The ground-state spin of Fe₈ as a sulfide-bridged singly bridged double cubane

All 8 sites are Fe²⁺ (s = 2). H = Σ J Sᵢ·Sⱼ over 13 bonds (model values, cm⁻¹):
J = 150 on 1–2, 1–3, 1–4, 2–3, 2–4, 3–4, 5–6, 5–7, 5–8, 6–7, 6–8, 7–8
J = 100 on 4–5
Without diagonalizing, which total spin from 0 to 16 has the least energy E(S)? M is the total Sᶻ.

Bounds are rounded outwards (lower ones down, upper ones up) unless marked “about”. Differences and the percentage come from the printed bounds.

Lieb–Mattis fails on the loop 1–2–3–1, with its 3 antiferromagnetic bonds. A best collinear state turns 2, 3, 5, 6 down and frustrates 1–4, 2–3, 5–6, 7–8, for an energy −7600 + 2×2400 = −2800 and |M| = 0.

S(A) sums the spins on the sites A, and a ⊗ b → c gives the sizes of two spins and of their sum. In a coupled state Sᵢ acts as gᵢS(A) (projection theorem), with g = 1 at first. Joining A to B adds the energy K times the product S(A)·S(B), where K = Σ J gᵢgⱼ over the bonds between them:
  Align S(3,5) to 4: g = 1/2.
  Align S(4,7) to 4: g = 1/2.
  S₁ with S₂, 2 ⊗ 2 → 0: product (0 − 6 − 6)/2 = −6, K = 150, energy −900.
  S₆ with S₈, 2 ⊗ 2 → 0: product (0 − 6 − 6)/2 = −6, K = 150, energy −900.
  S(3,5) with S(4,7), 4 ⊗ 4 → 0: product (0 − 20 − 20)/2 = −20, K = 2×150×(1/2)×(1/2) + 100×(1/2)×(1/2) = 100, energy −2000.
So min E ≤ −2×900 − 2000 = −3800, with S = 0. A matrix-product state certifies E(0) ≤ −3869.3. Any sector with a lower bound above that is out.

Split H − 300M into solvable pieces, whose minima add up to a lower bound. M′ is a piece's own M:
  100 S₄·S₅ is least at 2 ⊗ 2 → 0: 100×(−6) = −600
  75 S(1,2,3,4)² − 300M′ is least at spin 1: 75×2 − 300×1 = −150; likewise S(5,6,7,8)²
The pieces' fields total 300 on every site. Subtract the squares' s(s+1) terms, 3600. The sum is −600 − 2×150 − 3600 = −4500, so at M = S, E(S) ≥ −4500 + 300S. That reaches −3869.3 at S ≈ 2.10, and excludes S ≥ 3.

A moment bound minimizes ⟨H⟩ requiring only ⟨O†O⟩ ≥ 0 for spin polynomials O of a given degree (at degree 3, scalars and vectors on connected sites), and that S² acts as S(S+1) in the moments used. Optimality adds two facts about a sector's lowest state: ⟨[H, Sᵢ·Sⱼ×Sₖ]⟩ = 0, and ⟨[O, [H, O]]⟩ ≥ 0 for O = Σ c Sᵢ·Sⱼ. Certified bounds on E(S) (costs are for S = 0), with a dash where one wasn't run:
S | multiplets | degree 1 (5 moments, <0.1 s) ≥ | degree 2 (37, <0.1 s) ≥ | + optimality (37, <0.1 s) ≥ | + degree 3 (111, 0.4 s) ≥ | trial ≤
0 | 1085 | −4200.1 | −3887.8 | −3887.5 | −3880.2 | −3869.3
1 | 3080 | −4125.1 | −3812.6 | −3811.0 | −3798.9 | −3793.0
2 | 4600 | −3975.1 | −3654.6 | – | – | –
The spins not listed are already excluded.

Degree 1 removes none; degree 2 removes S = 1 and 2. E(0) is enclosed to 10.9 cm⁻¹ (0.28% of 3869.3). So the ground state has S = 0, as the collinear state suggests. The lowest level of another spin lies between −3798.9 + 3869.3 = 70.4 and −3793 + 3880.2 = 87.2 cm⁻¹ higher. In H − hM, no higher spin crosses before h = 70.4 cm⁻¹, about 75 T at g = 2 (0.9337 cm⁻¹ per tesla).

Uncertified, symmetrized ⟨Sᵢ·Sⱼ⟩ at S = 0 in the last relaxation (trial state in brackets), for one bond of each symmetry class: −2.19 (−2.00) on 1–2, −1.66 (−1.85) on 1–4, −4.17 (−4.04) on 4–5.